Quantum bond vibrations in an acyclic C₁₃H₁₅⁺ skeleton

In a Su–Schrieffer–Heeger model without Coulomb terms, 12 π electrons in all, each of spin ½, move on 13 carbon atoms, bonded along 1–2–3–4–5–6–7–8–9–10, 2–13, 7–12, 8–11. The one-electron matrix h has −t on each of the 12 bonds, and each t is the coordinate of its own untruncated oscillator, with the potential (t − 1)²/κ and the quantum ω. In units of an unstrained bond's hopping, κ = 0.6 and ω = 0.1. Enclose the ground energy E, counted from the free oscillators' zero-point energy.

Bounds are rounded outwards (lower ones down, upper ones up), and both terms of a bond's energy are rounded so as to lower it. The tables' gaps come from the printed numbers.

At t = 1, det(x + h) = x(x¹² − 12x¹⁰ + 52x⁸ − 99x⁶ + 81x⁴ − 24x² + 2). The occupied Hückel levels are −2.128, −1.907, −1.479, −1.078, −0.592, −0.369, which give −15.106. A Lewis structure that doubles 2–13, 3–4, 5–6, 7–12, 8–11, 9–10, at t = 1.6, gives E ≤ −6·2.6 = −15.6.

At any geometry the electrons' energy is at least −tr|X| − μ, with X = h − μ, and tr|X| ≤ tr(A + XA⁻¹X)/2 for every matrix A > 0. That is quadratic in the t's, so H lies above a set of softened harmonic oscillators. For μ = 0 and a diagonal A, each atom adds −A/2. A bond gains −ct², with c the mean of 1/A on its two atoms, and its ground energy is −c/(1 − κc) + (ω/2)(√(1 − κc) − 1).
A = 2, as in McClelland's bound, gives E ≥ −13·1 − 12(0.7143 + 0.0082) = −21.67. Better, take A = 1.5 on the five atoms with one bond, 2 on the five atoms with two bonds and 2.5 on the three atoms with three bonds:
one bond of type 1–2: c = 7/12, 1 − κc = 13/20, energy −0.8975 − 0.0097
four bonds of type 1–3: c = 8/15, 1 − κc = 17/25, energy −0.7844 − 0.0088
three bonds of type 2–2: c = 1/2, 1 − κc = 7/10, energy −0.7143 − 0.0082
three bonds of type 2–3: c = 9/20, 1 − κc = 73/100, energy −0.6165 − 0.0073
one bond of type 3–3: c = 2/5, 1 − κc = 19/25, energy −0.5264 − 0.0065
So E ≥ −(5·1.5 + 5·2 + 3·2.5)/2 − 1·0.9072 − 4·0.7932 − 3·0.7225 − 3·0.6238 − 1·0.5329 = −21.1518.

From above, relaxing the bonds to t = 1 + κp, with p the bond order, moves the levels to −2.84, −2.57, −2.07, −1.58, −1.00, −0.68, at an elastic cost of 3.230. From the unrounded levels, that determinant gives E ≤ −18.270, and mixing in states with one phonon and one electron–hole pair gives E ≤ −18.300 (20 ms). The unrounded levels' HOMO–LUMO gap goes from 0.369 to 0.679. The tables give upper minus lower bound relative to the upper bound's gain over Hückel, here 3.194. The choice A = |X|, with μ at the Fermi level, makes the inequality exact at one geometry. At the relaxed one its diagonal is 1.09, 2.27, 1.71, 1.82, 1.80, 1.74, 2.16, 2.14, 1.88, 1.46, 1.35, 1.31, 1.09. The first two rows are worked above, and the last bound is a separate certificate with a full matrix A.
A | E ≥ | gap
a number | −21.67 | 106%
by number of bonds | −21.1518 | 89%
|X| with every t ≈ 1.38 | no bound: the oscillators are unstable | undefined
|X| at the relaxed geometry | no bound: the oscillators are unstable | undefined
optimized (30 ms) | −18.460 | 5.0%

The optimized A leaves frequencies of 0.31, 0.56, 0.59, 0.66, 0.67, 0.70, 0.72, 0.78, 0.82, 0.84, 0.86, 0.86 times ω. Against the determinant it loses 0.190, 4.6% of that in the potential's minimum and 95.4% in zero-point energy, while the phonon admixture gains 0.030. Uncertified:
bonds | Hückel p | relaxed t | mean t in the lower bound
1–2, 2–13 | 0.64 | 1.40 | 1.39
2–3 | 0.42 | 1.21 | 1.22
3–4 | 0.79 | 1.51 | 1.49
4–5 | 0.51 | 1.26 | 1.27
5–6 | 0.78 | 1.51 | 1.49
6–7 | 0.45 | 1.23 | 1.24
7–8 | 0.37 | 1.19 | 1.19
7–12 | 0.80 | 1.52 | 1.50
8–9 | 0.41 | 1.21 | 1.21
8–11 | 0.83 | 1.53 | 1.52
9–10 | 0.91 | 1.56 | 1.56

one change | range of relaxed t | E ≥, relaxed A | E ≥, optimized A | E ≤ | gap
ω = 0.03 | as above | unstable | −18.330 | −18.279 | 1.6%
ω = 0.3 | as above | unstable | −18.803 | −18.355 | 14%
ω = 0.5 | as above | unstable | −19.118 | −18.402 | 22%
ω = 1 | as above | unstable | −19.842 | −18.496 | 40%
κ = 0.1 | 1.04 to 1.09 | −15.664 | −15.663 | −15.630 | 6.3%
κ = 0.2 | 1.07 to 1.18 | −16.222 | −16.220 | −16.158 | 5.9%
κ = 0.3 | 1.10 to 1.28 | −16.781 | −16.778 | −16.689 | 5.6%
κ = 1.2 | 1.33 to 2.15 | unstable | −21.886 | −21.600 | 4.4%
κ = 1.5 | 1.39 to 2.44 | unstable | −23.632 | −23.280 | 4.3%